What an optimal P, Q and G certificate looks like

Example 1: glyoxylic acid, in the valence orbitals of 6-31G

Glyoxylic acid (C₂H₂O₃, SMILES O=CC(=O)O, with its heavy atoms numbered from the left). Its nuclei are fixed at these points, in Å:
O1 −0.198 −1.87 0
C2 0.547 −0.938 0
C3 0.107 0.529 0
O4 0.893 1.439 0
O5 −1.208 0.667 0
H6 1.648 −1.032 0
H7 −1.471 1.603 0
We keep 28 electrons in 22 localized RHF/6-31G valence orbitals, freeze 10 core electrons and leave out everything beyond the span of the intrinsic atomic orbitals (built on a minimal ANO-RCC basis). Filled in Hartree–Fock: 1 = sp(O1), 2 = p(O1), 3 = σ(O1–C2), 4 = πz(O1–C2), 5 = σ(C2–C3), 6 = σ(C2–H6), 7 = σ(C3–O4), 8 = πz(C3–O4), 9 = σ(C3–O5), 10 = sp(O4), 11 = p(O4), 12 = sp(O5), 13 = pz(O5), 14 = σ(O5–H7). Empty: 15 = σ*(O1–C2), 16 = πz*(O1–C2), 17 = σ*(C2–C3), 18 = σ*(C2–H6), 19 = σ*(C3–O4), 20 = πz*(C3–O4), 21 = σ*(C3–O5), 22 = σ*(O5–H7).

H is the Hamiltonian in these orbitals, defined by its integrals rounded to doubles, and E₀ is its lowest singlet energy, in this finite basis and not the continuum. Energies are in millihartree, measured from the Hartree–Fock energy, rounded to −301.32250 hartree. Hartree–Fock means the solution that our iterations reach, which need not be the lowest. Bounds are proved, rounding errors included, and other numbers are only computed. The bounds are rounded outwards, and the windows between them come from the printed numbers. A solve can stop short of its optimum, usually by under 0.1 millihartree, so two solves of the same program can differ slightly.

A lower bound L comes from a semidefinite program that writes H − L as a sum of squares, plus terms that vanish at this electron number and spin. The P, Q and G conditions supply the squares O†O in which O is a sum of terms a_p a_q (P), of terms a†_p a†_q (Q), or of terms a†_p a_q and a constant (G).

An upper bound comes from a trial state, for which we try two or more choices of orbitals and starting point, suggested by a rough solve of a larger program that also has squares of cubic operators, and keep the most promising. Apart from the bound, we compute the state's second-order perturbation correction, from a random sample of its terms if there are too many to sum.

A selected-CI trial state of about 1 million determinants in localized orbitals gives E₀ ≤ −279.1, and second-order perturbation theory would lower its energy by 0.73. P, Q and G give E₀ ≥ −360.0, so the window between the bounds is 80.9 wide.

Each condition splits into blocks by the spin of O. Singlet P has the terms b(p,q) = (a_p↑ a_q↓ + a_q↑ a_p↓)/√2 and b(p,p) = a_p↑ a_p↓, and singlet Q has their adjoints. Singlet G has e(p,q) = (a†_p↑ a_q↑ + a†_p↓ a_q↓)/√2. For a triplet block we show one spin component, which carries the weight of all three. Every term of G has its Hartree–Fock mean subtracted. A block's weight is the sum of its squared coefficients, its rank counts its orthogonal squares that weigh over 1 millihartree, and its slack is the mean of its squares in the trial state. The slacks add up to the window, apart from rounding. A spin multiplet of squares counts once in the rank, and in full in the weight.
block | rank | weight | slack
singlet P | 21 | 1200 | 3.44
triplet P | 4 | 620 | 2.23
singlet Q | 94 | 9000 | 7.65
triplet Q | 61 | 10000 | 6.31
singlet G | 117 | 23000 | 45.96
triplet G | 68 | 8900 | 15.28

Let Z be a block's Gram matrix, so that its squares sum to Σ Z_AB A†B over its terms A and B. A term's weight is Z_AA. Completing the square on A splits off Z_AA O†O, with O = Σ_B (Z_AB/Z_AA) B. The bound is tight only if O nearly annihilates the ground state. If Hartree–Fock dominates that state, O is built mostly of terms that annihilate Hartree–Fock, and uses the other terms X to cancel what correlation leaves. If X is nearly orthogonal to the rest of those, its best coefficient is about −Σ_B c_B ⟨X†B⟩/⟨X†X⟩, where the c_B are the coefficients of the terms that annihilate Hartree–Fock. Below, means are in the trial state, in thousandths.

Singlet P. Here are some of its heaviest terms.
term | orbitals | weight
b(15,15) | σ*(O1–C2) | 120
b(19,19) | σ*(C3–O4) | 110
b(21,21) | σ*(C3–O5) | 110
b(17,17) | σ*(C2–C3) | 97
b(18,18) | σ*(C2–H6) | 86
b(22,22) | σ*(O5–H7) | 77
b(20,20) | πz*(C3–O4) | 58
b(21,19) | σ*(C3–O5) and σ*(C3–O4) | 55

Complete the square on b(15,15). The largest term of O that doesn't annihilate Hartree–Fock is X = b(4,4), for πz(O1–C2), with ⟨X†X⟩ = 950. The largest that do are these.
term B | orbitals | coefficient | ⟨B†B⟩ | ⟨X†B⟩
b(15,15) | σ*(O1–C2) | 1.00 | 4.0 | −14
b(16,16) | πz*(O1–C2) | 0.43 | 31.4 | −164
b(18,18) | σ*(C2–H6) | 0.43 | 8.9 | −3
b(17,17) | σ*(C2–C3) | 0.36 | 7.4 | −4
b(18,17) | σ*(C2–H6) and σ*(C2–C3) | −0.24 | 1.2 | −1
b(18,6) | σ*(C2–H6) and σ(C2–H6) | 0.12 | 4.7 | 0
b(17,5) | σ*(C2–C3) and σ(C2–C3) | 0.10 | 9.7 | 0
These suggest −(−1.00·14 − 0.43·164 − 0.43·3 − 0.36·4 + 0.24·1)/950 = 0.092 for the coefficient of X, and the certificate has 0.094.
With only the terms that annihilate Hartree–Fock, ⟨O†O⟩ would be 19.0. With all its terms it is 4.0.

Complete the square on b(20,20). The largest term of O that doesn't annihilate Hartree–Fock is X = b(8,8), for πz(C3–O4), with ⟨X†X⟩ = 958. The largest that do are these.
term B | orbitals | coefficient | ⟨B†B⟩ | ⟨X†B⟩
b(20,20) | πz*(C3–O4) | 1.00 | 22.5 | −129
b(19,19) | σ*(C3–O4) | 0.90 | 4.1 | −15
b(21,21) | σ*(C3–O5) | 0.66 | 6.3 | −4
b(17,17) | σ*(C2–C3) | 0.36 | 7.4 | −3
b(17,5) | σ*(C2–C3) and σ(C2–C3) | −0.27 | 9.7 | 0
b(20,8) | πz*(C3–O4) and πz(C3–O4) | 0.21 | 26.4 | 47
b(20,16) | πz*(C3–O4) and πz*(O1–C2) | 0.19 | 3.8 | 26
b(16,16) | πz*(O1–C2) | 0.16 | 31.4 | −5
These suggest −(−1.00·129 − 0.90·15 − 0.66·4 − 0.36·3 + 0.21·47 + 0.19·26 − 0.16·5)/958 = 0.138 for the coefficient of X, and the certificate has 0.156.
With only the terms that annihilate Hartree–Fock, ⟨O†O⟩ would be 39.0. With all its terms it is 9.5.

Triplet P. Here are some of its heaviest terms.
term | orbitals | weight
a18↑ a6↑ | σ*(C2–H6) and σ(C2–H6) | 260
a17↑ a5↑ | σ*(C2–C3) and σ(C2–C3) | 190
a15↑ a3↑ | σ*(O1–C2) and σ(O1–C2) | 18
a19↑ a7↑ | σ*(C3–O4) and σ(C3–O4) | 14
a16↑ a15↑ | πz*(O1–C2) and σ*(O1–C2) | 12
a20↑ a19↑ | πz*(C3–O4) and σ*(C3–O4) | 12

Complete the square on a18↑ a6↑. The largest term of O that doesn't annihilate Hartree–Fock is X = a6↑ a2↑, for σ(C2–H6) and p(O1), with ⟨X†X⟩ = 983. The largest that do are these.
term B | orbitals | coefficient | ⟨B†B⟩ | ⟨X†B⟩
a18↑ a6↑ | σ*(C2–H6) and σ(C2–H6) | 1.00 | 3.2 | −10
a17↑ a5↑ | σ*(C2–C3) and σ(C2–C3) | 0.29 | 6.5 | 0
a15↑ a3↑ | σ*(O1–C2) and σ(O1–C2) | −0.22 | 3.6 | 0
a18↑ a2↑ | σ*(C2–H6) and p(O1) | −0.18 | 10.8 | −6
a15↑ a5↑ | σ*(O1–C2) and σ(C2–C3) | 0.16 | 10.7 | 0
a18↑ a3↑ | σ*(C2–H6) and σ(O1–C2) | −0.13 | 12.4 | 0
These suggest −(−1.00·10 + 0.18·6)/983 = 0.009 for the coefficient of X, and the certificate has 0.017.
With only the terms that annihilate Hartree–Fock, ⟨O†O⟩ would be 3.7. With all its terms it is 3.7.

Complete the square on a20↑ a19↑. The largest term of O that doesn't annihilate Hartree–Fock is X = a4↑ a3↑, for πz(O1–C2) and σ(O1–C2), with ⟨X†X⟩ = 952. The largest that do are these.
term B | orbitals | coefficient | ⟨B†B⟩ | ⟨X†B⟩
a16↑ a15↑ | πz*(O1–C2) and σ*(O1–C2) | −1.01 | 2.1 | −30
a20↑ a19↑ | πz*(C3–O4) and σ*(C3–O4) | 1.00 | 2.2 | 1
a21↑ a20↑ | σ*(C3–O5) and πz*(C3–O4) | 0.91 | 2.6 | 0
a18↑ a16↑ | σ*(C2–H6) and πz*(O1–C2) | 0.47 | 0.95 | −1
a22↑ a20↑ | σ*(O5–H7) and πz*(C3–O4) | −0.14 | 0.82 | 0
These suggest −(1.01·30 + 1.00·1 − 0.47·1)/952 = −0.032 for the coefficient of X, and the certificate has −0.035.
With only the terms that annihilate Hartree–Fock, ⟨O†O⟩ would be 7.3. With all its terms it is 4.0.

Singlet Q. Here are some of its heaviest terms.
term | orbitals | weight
b(1,1)† | sp(O1) | 570
b(10,10)† | sp(O4) | 530
b(12,12)† | sp(O5) | 450
b(11,10)† | p(O4) and sp(O4) | 360
b(2,1)† | p(O1) and sp(O1) | 350
b(13,12)† | pz(O5) and sp(O5) | 300
b(10,8)† | sp(O4) and πz(C3–O4) | 270
b(3,3)† | σ(O1–C2) | 240

Complete the square on b(1,1)†. The largest term of O that doesn't annihilate Hartree–Fock is X = b(16,16)†, for πz*(O1–C2), with ⟨X†X⟩ = 946. The largest that do are these.
term B | orbitals | coefficient | ⟨B†B⟩ | ⟨X†B⟩
b(1,1)† | sp(O1) | 1.00 | 1.1 | −28
b(3,1)† | σ(O1–C2) and sp(O1) | 0.21 | 0.39 | 1
b(2,2)† | p(O1) | 0.19 | 0.78 | −11
b(16,4)† | πz*(O1–C2) and πz(O1–C2) | 0.13 | 16.0 | 28
b(4,4)† | πz(O1–C2) | 0.13 | 30.2 | −164
b(15,1)† | σ*(O1–C2) and sp(O1) | −0.11 | 2.9 | 0
b(3,3)† | σ(O1–C2) | 0.09 | 3.0 | −8
These suggest −(−1.00·28 + 0.21·1 − 0.19·11 + 0.13·28 − 0.13·164 − 0.09·8)/946 = 0.051 for the coefficient of X, and the certificate has 0.066.
With only the terms that annihilate Hartree–Fock, ⟨O†O⟩ would be 3.1. With all its terms it is 0.47.

Triplet Q. Here are some of its heaviest terms.
term | orbitals | weight
a†19↑ a†7↑ | σ*(C3–O4) and σ(C3–O4) | 830
a†15↑ a†3↑ | σ*(O1–C2) and σ(O1–C2) | 780
a†22↑ a†14↑ | σ*(O5–H7) and σ(O5–H7) | 630
a†21↑ a†9↑ | σ*(C3–O5) and σ(C3–O5) | 590
a†11↑ a†10↑ | p(O4) and sp(O4) | 410
a†2↑ a†1↑ | p(O1) and sp(O1) | 390
a†16↑ a†1↑ | πz*(O1–C2) and sp(O1) | 370
a†13↑ a†12↑ | pz(O5) and sp(O5) | 350

Complete the square on a†19↑ a†7↑. The largest term of O that doesn't annihilate Hartree–Fock is X = a†20↑ a†16↑, for πz*(C3–O4) and πz*(O1–C2), with ⟨X†X⟩ = 920. The largest that do are these.
term B | orbitals | coefficient | ⟨B†B⟩ | ⟨X†B⟩
a†19↑ a†7↑ | σ*(C3–O4) and σ(C3–O4) | 1.00 | 1.0 | 0
a†19↑ a†10↑ | σ*(C3–O4) and sp(O4) | 0.44 | 0.87 | 0
a†20↑ a†8↑ | πz*(C3–O4) and πz(C3–O4) | 0.35 | 2.5 | 7
a†21↑ a†11↑ | σ*(C3–O5) and p(O4) | −0.18 | 2.6 | 0
a†17↑ a†11↑ | σ*(C2–C3) and p(O4) | −0.14 | 4.6 | 0
These suggest −(0.35·7)/920 = −0.003 for the coefficient of X, and the certificate has −0.008.
With only the terms that annihilate Hartree–Fock, ⟨O†O⟩ would be 0.58. With all its terms it is 0.59.

Singlet G. Here are some of its heaviest terms.
term | orbitals | weight
e(3,15) | σ*(O1–C2) → σ(O1–C2) | 1000
e(7,19) | σ*(C3–O4) → σ(C3–O4) | 1000
e(14,22) | σ*(O5–H7) → σ(O5–H7) | 940
e(9,21) | σ*(C3–O5) → σ(C3–O5) | 850
e(6,18) | σ*(C2–H6) → σ(C2–H6) | 640
e(5,17) | σ*(C2–C3) → σ(C2–C3) | 620
e(22,22) | σ*(O5–H7) | 560
e(15,15) | σ*(O1–C2) | 460

Complete the square on e(3,15). The largest term of O that doesn't annihilate Hartree–Fock is X = e(16,4), for πz(O1–C2) → πz*(O1–C2), with ⟨X†X⟩ = 962. The largest that do are these.
term B | orbitals | coefficient | ⟨B†B⟩ | ⟨X†B⟩
e(3,15) | σ*(O1–C2) → σ(O1–C2) | 1.00 | 11.9 | −81
e(4,16) | πz*(O1–C2) → πz(O1–C2) | 0.28 | 44.5 | −164
e(2,2) | p(O1) | 0.24 | 6.1 | −2
e(1,1) | sp(O1) | 0.24 | 3.6 | 0
e(15,15) | σ*(O1–C2) | 0.18 | 15.3 | 1
These suggest −(−1.00·81 − 0.28·164 − 0.24·2 + 0.18·1)/962 = 0.132 for the coefficient of X, and the certificate has 0.163.
With only the terms that annihilate Hartree–Fock, ⟨O†O⟩ would be 35.4. With all its terms it is 1.5.

Complete the square on e(9,21). The largest term of O that doesn't annihilate Hartree–Fock is X = e(21,9), for σ(C3–O5) → σ*(C3–O5), with ⟨X†X⟩ = 987. The largest that do are these.
term B | orbitals | coefficient | ⟨B†B⟩ | ⟨X†B⟩
e(9,21) | σ*(C3–O5) → σ(C3–O5) | 1.00 | 12.8 | −66
e(14,14) | σ(O5–H7) | −0.29 | 18.1 | 1
e(13,13) | pz(O5) | −0.28 | 10.4 | 3
e(12,12) | sp(O5) | −0.28 | 3.4 | 0
e(13,20) | πz*(C3–O4) → pz(O5) | 0.27 | 12.4 | −65
e(22,22) | σ*(O5–H7) | −0.24 | 21.2 | −1
e(14,22) | σ*(O5–H7) → σ(O5–H7) | −0.22 | 11.7 | 37
These suggest −(−1.00·66 − 0.29·1 − 0.28·3 − 0.27·65 + 0.24·1 − 0.22·37)/987 = 0.094 for the coefficient of X, and the certificate has 0.126.
With only the terms that annihilate Hartree–Fock, ⟨O†O⟩ would be 27.5. With all its terms it is 2.2.

Triplet G. Here are some of its heaviest terms.
term | orbitals | weight
a†14↓ a22↑ | σ*(O5–H7) → σ(O5–H7) | 530
a†7↓ a19↑ | σ*(C3–O4) → σ(C3–O4) | 520
a†3↓ a15↑ | σ*(O1–C2) → σ(O1–C2) | 520
a†9↓ a21↑ | σ*(C3–O5) → σ(C3–O5) | 370
a†6↓ a18↑ | σ*(C2–H6) → σ(C2–H6) | 320
a†15↓ a15↑ | σ*(O1–C2) | 250
a†10↓ a19↑ | σ*(C3–O4) → sp(O4) | 230
a†19↓ a19↑ | σ*(C3–O4) | 220

Complete the square on a†14↓ a22↑. The largest term of O that doesn't annihilate Hartree–Fock is X = a†22↓ a14↑, for σ(O5–H7) → σ*(O5–H7), with ⟨X†X⟩ = 985. The largest that do are these.
term B | orbitals | coefficient | ⟨B†B⟩ | ⟨X†B⟩
a†14↓ a22↑ | σ*(O5–H7) → σ(O5–H7) | 1.00 | 8.2 | 85
a†22↓ a22↑ | σ*(O5–H7) | 0.30 | 3.0 | −8
a†9↓ a21↑ | σ*(C3–O5) → σ(C3–O5) | −0.25 | 5.4 | −9
a†14↓ a14↑ | σ(O5–H7) | 0.15 | 3.1 | 8
a†12↓ a22↑ | σ*(O5–H7) → sp(O5) | 0.12 | 0.80 | −16
a†12↓ a9↑ | σ(C3–O5) → sp(O5) | 0.12 | 2.2 | 0
These suggest −(1.00·85 − 0.30·8 + 0.25·9 + 0.15·8 − 0.12·16)/985 = −0.085 for the coefficient of X, and the certificate has −0.096.
With only the terms that annihilate Hartree–Fock, ⟨O†O⟩ would be 8.8. With all its terms it is 0.76.

Complete the square on a†7↓ a19↑. The largest term of O that doesn't annihilate Hartree–Fock is X = a†19↓ a7↑, for σ(C3–O4) → σ*(C3–O4), with ⟨X†X⟩ = 983. The largest that do are these.
term B | orbitals | coefficient | ⟨B†B⟩ | ⟨X†B⟩
a†7↓ a19↑ | σ*(C3–O4) → σ(C3–O4) | 1.00 | 3.6 | 52
a†10↓ a19↑ | σ*(C3–O4) → sp(O4) | 0.27 | 0.44 | −12
a†19↓ a19↑ | σ*(C3–O4) | −0.19 | 7.9 | −10
a†8↓ a20↑ | πz*(C3–O4) → πz(C3–O4) | 0.15 | 20.4 | 18
a†10↓ a7↑ | σ(C3–O4) → sp(O4) | 0.15 | 2.0 | −3
a†11↓ a21↑ | σ*(C3–O5) → p(O4) | −0.15 | 0.57 | −5
These suggest −(1.00·52 − 0.27·12 + 0.19·10 + 0.15·18 − 0.15·3 + 0.15·5)/983 = −0.055 for the coefficient of X, and the certificate has −0.076.
With only the terms that annihilate Hartree–Fock, ⟨O†O⟩ would be 5.9. With all its terms it is 1.3.

Example 2: malonaldehyde enol with its C3–C4 bond stretched to 2.20 Å, in 6-31G

The definitions and methods carry over from above, with every symbol now referring to this example.

Malonaldehyde enol (C₃H₄O₂, SMILES O=C/C=C\O, with its heavy atoms numbered from the left), with its C3–C4 bond stretched from 1.34 to 2.20 Å. Its nuclei are fixed at these points, in Å:
O1 0.096 −2.621 0
C2 0.266 −1.426 0
C3 −0.786 −0.431 0
C4 −0.467 1.745 0
O5 0.689 2.404 0
H6 1.304 −1.019 0
H7 −1.795 −0.81 0
H8 −1.305 2.432 0
H9 1.442 1.796 0
We keep 28 electrons in 48 localized RHF/6-31G orbitals, and freeze 10 core electrons. Filled in Hartree–Fock: 1 = sp(O1), 2 = p(O1), 3 = σ(O1–C2), 4 = πz(O1–C2), 5 = σ(C2–C3), 6 = πz(C2–C3), 7 = σ(C2–H6), 8 = σ(C3–C4), 9 = σ(C3–H7), 10 = σ(C4–O5), 11 = πz(C4–O5), 12 = σ(C4–H8), 13 = sp(O5), 14 = σ(O5–H9). Empty: 15 = σ*(O1–C2), 16 = πz*(O1–C2–C3), 17 = σ*(C2–C3), 18 = σ*(C2–H6), 19 = σ*(C3–C4), 20 = σ*(C3–H7), 21 = σ*(C4–O5), 22 = πz*(C4–O5), 23 = σ*(C4–H8), 24 = σ*(O5–H9). Outer (empty, and beyond the valence shells): 25–28 = s, px, py, pz on O1; 29–32 = s, px, py, pz on C2; 33–36 = s, px, py, pz on C3; 37–40 = s, px, py, pz on C4; 41–44 = s, px, py, pz on O5; 45 = s on H6; 46 = s on H7; 47 = s on H8; 48 = s on H9.

Energies are in millihartree, measured from the Hartree–Fock energy, rounded to −265.26591 hartree.

A selected-CI trial state of about 2 million determinants in localized orbitals gives E₀ ≤ −562.4, and second-order perturbation theory would lower its energy by 28.8. P, Q and G give E₀ ≥ −806.9, so the window between the bounds is 244.5 wide.

block | rank | weight | slack
singlet P | 525 | 25000 | 22.25
triplet P | 398 | 48000 | 16.80
singlet Q | 52 | 4000 | 17.25
triplet Q | 16 | 1500 | 5.23
singlet G | 431 | 62000 | 144.72
triplet G | 262 | 26000 | 38.16

Singlet P. Here are some of its heaviest terms.
term | orbitals | weight
b(45,45) | outer s(H6) | 280
b(46,46) | outer s(H7) | 270
b(48,48) | outer s(H9) | 270
b(47,47) | outer s(H8) | 270
b(48,24) | outer s(H9) and σ*(O5–H9) | 250
b(46,9) | outer s(H7) and σ(C3–H7) | 220
b(46,20) | outer s(H7) and σ*(C3–H7) | 210
b(47,23) | outer s(H8) and σ*(C4–H8) | 210

Complete the square on b(45,45). The largest term of O that doesn't annihilate Hartree–Fock is X = b(7,7), for σ(C2–H6), with ⟨X†X⟩ = 983. The largest that do are these.
term B | orbitals | coefficient | ⟨B†B⟩ | ⟨X†B⟩
b(45,45) | outer s(H6) | 1.00 | 0.76 | −25
b(45,7) | outer s(H6) and σ(C2–H6) | −0.38 | 0.57 | 1
b(18,18) | σ*(C2–H6) | 0.34 | 7.4 | −80
b(18,7) | σ*(C2–H6) and σ(C2–H6) | −0.34 | 6.1 | 5
b(45,18) | outer s(H6) and σ*(C2–H6) | 0.32 | 0.059 | −6
b(30,7) | outer px(C2) and σ(C2–H6) | −0.14 | 1.3 | −2
b(30,18) | outer px(C2) and σ*(C2–H6) | 0.12 | 0.22 | 9
These suggest −(−1.00·25 − 0.38·1 − 0.34·80 − 0.34·5 − 0.32·6 + 0.14·2 + 0.12·9)/983 = 0.056 for the coefficient of X, and the certificate has 0.085.
With only the terms that annihilate Hartree–Fock, ⟨O†O⟩ would be 4.1. With all its terms it is 1.1.

Complete the square on b(47,47). The largest term of O that doesn't annihilate Hartree–Fock is X = b(12,12), for σ(C4–H8), with ⟨X†X⟩ = 975. The largest that do are these.
term B | orbitals | coefficient | ⟨B†B⟩ | ⟨X†B⟩
b(47,47) | outer s(H8) | 1.00 | 0.54 | −22
b(47,12) | outer s(H8) and σ(C4–H8) | −0.45 | 0.63 | 13
b(23,23) | σ*(C4–H8) | 0.38 | 6.5 | −77
b(23,12) | σ*(C4–H8) and σ(C4–H8) | −0.38 | 4.4 | −17
b(47,23) | outer s(H8) and σ*(C4–H8) | 0.34 | 0.095 | −9
These suggest −(−1.00·22 − 0.45·13 − 0.38·77 + 0.38·17 − 0.34·9)/975 = 0.055 for the coefficient of X, and the certificate has 0.084.
With only the terms that annihilate Hartree–Fock, ⟨O†O⟩ would be 3.7. With all its terms it is 0.97.

Triplet P. Here are some of its heaviest terms.
term | orbitals | weight
a45↑ a7↑ | outer s(H6) and σ(C2–H6) | 1100
a26↑ a2↑ | outer px(O1) and p(O1) | 1100
a47↑ a12↑ | outer s(H8) and σ(C4–H8) | 990
a46↑ a9↑ | outer s(H7) and σ(C3–H7) | 920
a25↑ a1↑ | outer s(O1) and sp(O1) | 890
a44↑ a11↑ | outer pz(O5) and πz(C4–O5) | 870
a41↑ a11↑ | outer s(O5) and πz(C4–O5) | 760
a48↑ a14↑ | outer s(H9) and σ(O5–H9) | 760

Complete the square on a45↑ a7↑. Its largest terms are these.
term B | orbitals | coefficient | ⟨B†B⟩
a45↑ a7↑ | outer s(H6) and σ(C2–H6) | 1.00 | 0.14
a18↑ a7↑ | σ*(C2–H6) and σ(C2–H6) | 0.46 | 3.1
a45↑ a2↑ | outer s(H6) and p(O1) | −0.19 | 1.1
a45↑ a5↑ | outer s(H6) and σ(C2–C3) | −0.11 | 1.1
a26↑ a7↑ | outer px(O1) and σ(C2–H6) | −0.11 | 5.7
a30↑ a7↑ | outer px(C2) and σ(C2–H6) | 0.10 | 0.82
a31↑ a7↑ | outer py(C2) and σ(C2–H6) | 0.08 | 1.0
With only the terms that annihilate Hartree–Fock, ⟨O†O⟩ would be 0.24. With all its terms it is 0.25.

Complete the square on a46↑ a9↑. Its largest terms are these.
term B | orbitals | coefficient | ⟨B†B⟩
a46↑ a9↑ | outer s(H7) and σ(C3–H7) | 1.00 | 0.15
a20↑ a9↑ | σ*(C3–H7) and σ(C3–H7) | 0.48 | 3.4
a46↑ a8↑ | outer s(H7) and σ(C3–C4) | −0.19 | 0.91
a46↑ a5↑ | outer s(H7) and σ(C2–C3) | −0.16 | 1.0
a46↑ a19↑ | outer s(H7) and σ*(C3–C4) | −0.14 | 0.093
With only the terms that annihilate Hartree–Fock, ⟨O†O⟩ would be 0.25. With all its terms it is 0.27.

Singlet Q. Here are some of its heaviest terms.
term | orbitals | weight
b(1,1)† | sp(O1) | 350
b(13,13)† | sp(O5) | 300
b(9,9)† | σ(C3–H7) | 210
b(3,3)† | σ(O1–C2) | 190
b(7,7)† | σ(C2–H6) | 190
b(12,12)† | σ(C4–H8) | 190
b(14,14)† | σ(O5–H9) | 180
b(10,10)† | σ(C4–O5) | 180

Complete the square on b(1,1)†. The largest term of O that doesn't annihilate Hartree–Fock is X = b(16,16)†, for πz*(O1–C2–C3), with ⟨X†X⟩ = 949. The largest that do are these.
term B | orbitals | coefficient | ⟨B†B⟩ | ⟨X†B⟩
b(1,1)† | sp(O1) | 1.00 | 2.7 | −17
b(2,2)† | p(O1) | 0.28 | 3.7 | −5
b(4,4)† | πz(O1–C2) | 0.27 | 18.4 | −103
b(3,3)† | σ(O1–C2) | 0.21 | 3.1 | −7
b(16,4)† | πz*(O1–C2–C3) and πz(O1–C2) | 0.17 | 42.5 | 56
b(3,1)† | σ(O1–C2) and sp(O1) | 0.16 | 0.95 | 2
These suggest −(−1.00·17 − 0.28·5 − 0.27·103 − 0.21·7 + 0.17·56 + 0.16·2)/949 = 0.040 for the coefficient of X, and the certificate has 0.069.
With only the terms that annihilate Hartree–Fock, ⟨O†O⟩ would be 6.9. With all its terms it is 4.8.

Triplet Q. Here are some of its heaviest terms.
term | orbitals | weight
a†21↑ a†10↑ | σ*(C4–O5) and σ(C4–O5) | 250
a†15↑ a†3↑ | σ*(O1–C2) and σ(O1–C2) | 210
a†22↑ a†11↑ | πz*(C4–O5) and πz(C4–O5) | 160
a†24↑ a†14↑ | σ*(O5–H9) and σ(O5–H9) | 130
a†22↑ a†10↑ | πz*(C4–O5) and σ(C4–O5) | 78
a†16↑ a†4↑ | πz*(O1–C2–C3) and πz(O1–C2) | 66
a†19↑ a†8↑ | σ*(C3–C4) and σ(C3–C4) | 66
a†22↑ a†12↑ | πz*(C4–O5) and σ(C4–H8) | 35

Complete the square on a†21↑ a†10↑. The largest term of O that doesn't annihilate Hartree–Fock is X = a†44↑ a†22↑, for outer pz(O5) and πz*(C4–O5), with ⟨X†X⟩ = 808. The largest that do are these.
term B | orbitals | coefficient | ⟨B†B⟩ | ⟨X†B⟩
a†21↑ a†10↑ | σ*(C4–O5) and σ(C4–O5) | 1.00 | 4.8 | 0
a†24↑ a†14↑ | σ*(O5–H9) and σ(O5–H9) | −0.58 | 2.9 | 0
a†22↑ a†11↑ | πz*(C4–O5) and πz(C4–O5) | 0.46 | 5.7 | −2
a†21↑ a†14↑ | σ*(C4–O5) and σ(O5–H9) | 0.23 | 11.6 | 0
a†19↑ a†10↑ | σ*(C3–C4) and σ(C4–O5) | −0.16 | 11.6 | 0
a†44↑ a†11↑ | outer pz(O5) and πz(C4–O5) | 0.15 | 9.7 | −8
These suggest −(−0.46·2 − 0.15·8)/808 = 0.003 for the coefficient of X, and the certificate has 0.009.
With only the terms that annihilate Hartree–Fock, ⟨O†O⟩ would be 3.8. With all its terms it is 3.9.

Singlet G. Here are some of its heaviest terms.
term | orbitals | weight
e(3,15) | σ*(O1–C2) → σ(O1–C2) | 870
e(10,21) | σ*(C4–O5) → σ(C4–O5) | 750
e(1,25) | outer s(O1) → sp(O1) | 710
e(2,26) | outer px(O1) → p(O1) | 700
e(14,14) | σ(O5–H9) | 700
e(3,3) | σ(O1–C2) | 620
e(11,44) | outer pz(O5) → πz(C4–O5) | 610
e(7,45) | outer s(H6) → σ(C2–H6) | 610

Complete the square on e(3,15). The largest term of O that doesn't annihilate Hartree–Fock is X = e(16,4), for πz(O1–C2) → πz*(O1–C2–C3), with ⟨X†X⟩ = 949. The largest that do are these.
term B | orbitals | coefficient | ⟨B†B⟩ | ⟨X†B⟩
e(3,15) | σ*(O1–C2) → σ(O1–C2) | 1.00 | 12.1 | −64
e(1,1) | sp(O1) | 0.29 | 10.3 | 0
e(4,16) | πz*(O1–C2–C3) → πz(O1–C2) | 0.28 | 32.1 | −103
e(3,27) | outer py(O1) → σ(O1–C2) | −0.28 | 1.2 | 6
e(2,2) | p(O1) | 0.27 | 16.7 | −1
e(2,26) | outer px(O1) → p(O1) | −0.26 | 8.2 | 31
e(4,28) | outer pz(O1) → πz(O1–C2) | −0.26 | 5.3 | 17
These suggest −(−1.00·64 − 0.28·103 − 0.28·6 − 0.27·1 − 0.26·31 − 0.26·17)/949 = 0.113 for the coefficient of X, and the certificate has 0.165.
With only the terms that annihilate Hartree–Fock, ⟨O†O⟩ would be 56.1. With all its terms it is 6.9.

Complete the square on e(14,14). The largest term of O that doesn't annihilate Hartree–Fock is X = e(22,11), for πz(C4–O5) → πz*(C4–O5), with ⟨X†X⟩ = 811. The largest that do are these.
term B | orbitals | coefficient | ⟨B†B⟩ | ⟨X†B⟩
e(14,14) | σ(O5–H9) | 1.00 | 19.1 | 0
e(24,24) | σ*(O5–H9) | 0.77 | 17.4 | 0
e(13,13) | sp(O5) | 0.51 | 14.5 | 1
e(11,11) | πz(C4–O5) | 0.48 | 20.4 | −8
e(48,48) | outer s(H9) | 0.47 | 0.99 | 0
e(44,44) | outer pz(O5) | 0.45 | 8.0 | 1
e(43,43) | outer py(O5) | 0.45 | 5.6 | 0
e(42,42) | outer px(O5) | 0.44 | 1.7 | 0
These suggest −(0.51·1 − 0.48·8 + 0.45·1)/811 = 0.004 for the coefficient of X, and the certificate has −0.101.
With only the terms that annihilate Hartree–Fock, ⟨O†O⟩ would be 25.4. With all its terms it is 8.7.

Triplet G. Here are some of its heaviest terms.
term | orbitals | weight
a†12↓ a47↑ | outer s(H8) → σ(C4–H8) | 660
a†9↓ a46↑ | outer s(H7) → σ(C3–H7) | 620
a†7↓ a45↑ | outer s(H6) → σ(C2–H6) | 570
a†14↓ a48↑ | outer s(H9) → σ(O5–H9) | 550
a†12↓ a23↑ | σ*(C4–H8) → σ(C4–H8) | 370
a†9↓ a20↑ | σ*(C3–H7) → σ(C3–H7) | 370
a†3↓ a15↑ | σ*(O1–C2) → σ(O1–C2) | 360
a†14↓ a24↑ | σ*(O5–H9) → σ(O5–H9) | 360

Complete the square on a†12↓ a47↑. The largest term of O that doesn't annihilate Hartree–Fock is X = a†23↓ a12↑, for σ(C4–H8) → σ*(C4–H8), with ⟨X†X⟩ = 981. The largest that do are these.
term B | orbitals | coefficient | ⟨B†B⟩ | ⟨X†B⟩
a†12↓ a47↑ | outer s(H8) → σ(C4–H8) | 1.00 | 0.69 | 6
a†12↓ a23↑ | σ*(C4–H8) → σ(C4–H8) | 0.43 | 7.0 | 77
a†12↓ a39↑ | outer py(C4) → σ(C4–H8) | 0.15 | 0.24 | −3
a†47↓ a47↑ | outer s(H8) | −0.15 | 0.49 | 0
a†12↓ a34↑ | outer px(C3) → σ(C4–H8) | 0.13 | 0.018 | 1
These suggest −(1.00·6 + 0.43·77 − 0.15·3 + 0.13·1)/981 = −0.040 for the coefficient of X, and the certificate has −0.049.
With only the terms that annihilate Hartree–Fock, ⟨O†O⟩ would be 2.5. With all its terms it is 0.47.

Complete the square on a†14↓ a24↑. The largest term of O that doesn't annihilate Hartree–Fock is X = a†24↓ a14↑, for σ(O5–H9) → σ*(O5–H9), with ⟨X†X⟩ = 983. The largest that do are these.
term B | orbitals | coefficient | ⟨B†B⟩ | ⟨X†B⟩
a†14↓ a24↑ | σ*(O5–H9) → σ(O5–H9) | 1.00 | 6.4 | 73
a†14↓ a48↑ | outer s(H9) → σ(O5–H9) | 0.53 | 0.44 | 12
a†11↓ a44↑ | outer pz(O5) → πz(C4–O5) | −0.32 | 2.4 | −8
a†10↓ a21↑ | σ*(C4–O5) → σ(C4–O5) | −0.30 | 5.1 | −8
a†13↓ a43↑ | outer py(O5) → sp(O5) | −0.26 | 1.6 | −4
These suggest −(1.00·73 + 0.53·12 + 0.32·8 + 0.30·8 + 0.26·4)/983 = −0.087 for the coefficient of X, and the certificate has −0.110.
With only the terms that annihilate Hartree–Fock, ⟨O†O⟩ would be 12.5. With all its terms it is 3.1.